Anticommuting sets for a compass model in a field on a star with four arms

Each site has a spin ½ with Pauli matrices X, Y, Z, and a string is a product of these. Enclose the lowest eigenvalue E₀ of
  (a) H = −2Y₁Y₂ − 2Z₁Z₃ − 2X₁X₄ − 2X₁X₅ − Z₁ − Z₂ − Z₃ − Z₄ − Z₅
  (b) H = 4X₁X₂ + 4X₁X₃ + 4Y₁Y₄ + 4Z₁Z₅ − X₁ − X₂ − X₃ − X₄ − X₅

Bounds are rounded outwards (lower ones down, upper ones up). Percentages come from the rounded numbers as printed.

(a) Giving each term its own lowest eigenvalue, E₀ ≥ −13. These terms anticommute:
  Y₁Y₂ with Z₁Z₃, X₁X₄, X₁X₅, Z₁, Z₂
  Z₁Z₃ with X₁X₄, X₁X₅
  X₁X₄ with Z₁, Z₄
  X₁X₅ with Z₁, Z₅
A sum Σ aP of mutually anticommuting strings squares to Σ a², so it is at least −√(Σ a²). Splitting the terms into such groups,
  −2Y₁Y₂ − 2Z₁Z₃ − 2X₁X₄ ≥ −√(4 + 4 + 4) = −2√3
  −2X₁X₅ − Z₅ ≥ −√(4 + 1) = −√5
  −Z₁ − Z₂ − Z₃ − Z₄ ≥ −4 (term by term)
and E₀ ≥ −4 − 2√3 − √5 ≥ −9.7002.

Putting a = ⟨P⟩ gives Σ⟨P⟩² ≤ 1 on any such set. These inequalities can be added with weights, even where the sets overlap. The weighted sets
  3 × {Y₁Y₂, Z₂}
  3 × {Z₃}
  6 × {Y₁Y₂, Z₁Z₃, X₁X₄}
  4 × {X₁X₄, Z₄}
  2 × {Y₁Y₂, Z₁Z₃, X₁X₅}
  4 × {Y₁Y₂, X₁X₅, Z₁}
  4 × {X₁X₅, Z₅}
add up to 15⟨Y₁Y₂⟩² + 8⟨Z₁Z₃⟩² + 10⟨X₁X₄⟩² + 10⟨X₁X₅⟩² + 4⟨Z₁⟩² + 3⟨Z₂⟩² + 3⟨Z₃⟩² + 4⟨Z₄⟩² + 4⟨Z₅⟩² ≤ 26. By Cauchy–Schwarz, with each squared coupling divided by its coefficient in that sum,
  ⟨H⟩² ≤ 26·(4/15 + 4/8 + 4/10 + 4/10 + 1/4 + 1/3 + 1/3 + 1/4 + 1/4) = 2327/30,
so E₀ ≥ −8.8072.

For an upper bound, start from the state with Z₁ = Z₂ = Z₃ = Z₄ = Z₅ = 1. With c = cos θ and s = sin θ, U = exp(iθG/2) has U†PU = cP + i·sPG if P anticommutes with G. Apply U in turn for
  G = Y₁X₄, c₁ = 15/17, s₁ = −8/17
  G = X₁Y₅, c₂ = 15/17, s₂ = −8/17
  G = Y₁X₂, c₃ = 12/13, s₃ = 5/13
Only products of the fixed strings have nonzero means in the starting state, so ⟨Y₁Y₂⟩ = s₃ = 5/13, ⟨Z₁Z₃⟩ = ⟨Z₁⟩ = c₁c₂c₃ = 2700/3757, ⟨X₁X₄⟩ = −s₁c₃ = 96/221, ⟨X₁X₅⟩ = −s₂c₃ = 96/221, ⟨Z₂⟩ = c₃ = 12/13, ⟨Z₃⟩ = 1, ⟨Z₄⟩ = c₁ = 15/17, ⟨Z₅⟩ = c₂ = 15/17. This gives ⟨H⟩ = −2·(5/13) − 2·(2700/3757) − 2·(96/221) − 2·(96/221) − 2700/3757 − 12/13 − 1 − 15/17 − 15/17 ≤ −8.3505.

Hence −8.8072 ≤ E₀ ≤ −8.3505, a gap of 5.5% of the trial energy's depth below the spectrum's mean (at 0). Numerically (uncertified) E₀ ≈ −8.4390, so the lower bound has 81% of the slack. In the numerical ground state the sets have Σ⟨P⟩² ≈ 0.99, 1.00, 0.89, 0.93, 0.89, 0.89, 0.93. Equality in the bound would need, among other things, ⟨X₁X₄⟩ ≈ 0.59, ⟨X₁X₅⟩ ≈ 0.59 and ⟨Y₁Y₂⟩ ≈ 0.39, where that state has 0.50, 0.50 and 0.36.

(b) Term by term, E₀ ≥ −21. These terms anticommute:
  X₁X₂ with Y₁Y₄, Z₁Z₅
  X₁X₃ with Y₁Y₄, Z₁Z₅
  Y₁Y₄ with Z₁Z₅, X₁, X₄
  Z₁Z₅ with X₁, X₅
Grouping the terms,
  4X₁X₃ + 4Y₁Y₄ + 4Z₁Z₅ ≥ −√(16 + 16 + 16) = −4√3
  −X₁ − X₂ + 4X₁X₂ − X₃ − X₄ − X₅ ≥ −9 (term by term)
and E₀ ≥ −9 − 4√3 ≥ −15.9283.

The weighted sets
  1 × {X₂}
  1 × {X₃}
  1 × {Y₁Y₄, X₄}
  4 × {X₁X₂, Y₁Y₄, Z₁Z₅}
  4 × {X₁X₃, Y₁Y₄, Z₁Z₅}
  1 × {Y₁Y₄, Z₁Z₅, X₁}
  1 × {Z₁Z₅, X₅}
add up to 4⟨X₁X₂⟩² + 4⟨X₁X₃⟩² + 10⟨Y₁Y₄⟩² + 10⟨Z₁Z₅⟩² + ⟨X₁⟩² + ⟨X₂⟩² + ⟨X₃⟩² + ⟨X₄⟩² + ⟨X₅⟩² ≤ 13. By Cauchy–Schwarz,
  ⟨H⟩² ≤ 13·(16/4 + 16/4 + 16/10 + 16/10 + 1 + 1 + 1 + 1 + 1) = 1053/5,
so E₀ ≥ −9√65/5 ≥ −14.5121.

For an upper bound, start from the state with X₁ = −1, X₂ = X₃ = X₄ = X₅ = 1. Apply U in turn for
  G = Z₁Y₅, c₁ = 15/17, s₁ = −8/17
  G = Y₁Z₄, c₂ = 12/13, s₂ = 5/13
Then ⟨X₁X₂⟩ = ⟨X₁X₃⟩ = ⟨X₁⟩ = −c₁c₂ = −180/221, ⟨Y₁Y₄⟩ = −s₂ = −5/13, ⟨Z₁Z₅⟩ = s₁c₂ = −96/221, ⟨X₂⟩ = ⟨X₃⟩ = 1, ⟨X₄⟩ = c₂ = 12/13, ⟨X₅⟩ = c₁ = 15/17. This gives ⟨H⟩ = 4·(−180/221) + 4·(−180/221) + 4·(−5/13) + 4·(−96/221) + 180/221 − 1 − 1 − 12/13 − 15/17 = −2825/221 ≤ −12.7828.

Hence −14.5121 ≤ E₀ ≤ −12.7828, a gap of 14% of the trial energy's depth below the spectrum's mean (at 0). Numerically E₀ ≈ −12.7980, so the lower bound has over 99% of the slack. In the ground state the sets have Σ⟨P⟩² ≈ 1.00, 1.00, 0.99, 1.00, 1.00, 1.00, 0.99. Equality in the bound would need, among other things, ⟨X₁⟩ ≈ 0.90, ⟨X₁X₂⟩ ≈ −0.90 and ⟨X₁X₃⟩ ≈ −0.90, where that state has −0.82, −0.82 and −0.82.